Temple and Schur bounds for V₄ as a three-armed star

All 4 sites are V⁴⁺ (s = 1/2). H = Σ J Sᵢ·Sⱼ over 3 bonds (model values, cm⁻¹):
J = 120 on 1–3
J = 100 on 1–4
J = 90 on 1–2
Bound E(S), the lowest energy of total spin S, and find the ground state's spin.

Bounds are rounded outwards (lower ones down, upper ones up), and the squared elements w and the terms of Schur's sum are rounded up. Errors and differences come from the printed numbers.

With S(…) summing spins, H is H₀ = 100 S₁·S(2,3,4) plus V = −10 S₁·S₂ + 20 S₁·S₃. If S(2,4) and S(2,3,4) have spins a and b, H₀ has Kambe's levels ε = −50 b(b+1) + 50 S(S+1) − 37.5. Piece by piece,
  −10 S₁·S₂ ≥ −10×(1/2)×(1/2) = −2.5
  20 S₁·S₃ ≥ −20×(1/2)×(1/2 + 1) = −15
So V ≥ −2.5 − 15 = −17.5.

By Weyl, a sector's nth level is at least its nth ε − 17.5; ρ is this bound for n = 2. Its first Kambe state has ⟨H⟩ = η ≥ E, where each bond of V adds J × projection factors × the dot product of the groups it joins. V's squared elements w to other states follow from 6j symbols, and only nonzero ones are listed. Temple gives E ≥ η − Σw/(ρ − η) if η < ρ. The Schur complement gives E ≥ L if L < ρ and Σ w/(ε − 17.5 − L) ≤ η − L.

S = 1, 3 multiplets: (a, b) = (1, 3/2) at ε = −125, (0, 1/2) at 25, (1, 1/2) at 25.
  η = −125 − 10×(1/3)×(−5/4) + 20×(1/3)×(−5/4) = −775/6, between −129.1667 and −129.1666, and ρ = 7.5.
  To (0, 1/2) at 25: w = 10²×1/6 < 16.667
  To (1, 1/2) at 25: w = (−10 − 2×20)²×1/18 < 138.89
  Temple: E ≥ −129.1667 − 155.557/136.6666 ≥ −130.31.
  Schur: L = −130.3 works, as 16.667/137.8 + 138.89/137.8 ≤ 0.121 + 1.008 = 1.129 ≤ 1.1333.

S = 0, 2 multiplets: (a, b) = (0, 1/2) at ε = −75, (1, 1/2) at −75.
  η = −75 + 0 + 20×(−3/4) = −90. The lowest ε is degenerate, so Weyl's E ≥ −92.5 stands.

Diagonalization certifies −130.180 ≤ E(1) ≤ −130.179. Errors from that upper end, relative to η − E ≈ −129.1666 + 130.179 = 1.0124, with Schur and Ritz keeping the lowest Kambe states exactly:
  Weyl: ≥ −142.5 (1217%)
  Temple: ≥ −130.31 (13%)
  1 state: ≥ −130.3 (12%), ≤ −129.1666 (100%)
Second-order perturbation theory, −129.1666 − 16.667/150 − 138.89/150 ≈ −130.204, is too low by 2.5% of η − E.

For other spins Weyl gives E(2) ≥ 57.5 from (1, 3/2). So S = 1 is lowest, by between −92.5 + 130.179 = 37.679 and −90 + 130.18 = 40.18 cm⁻¹.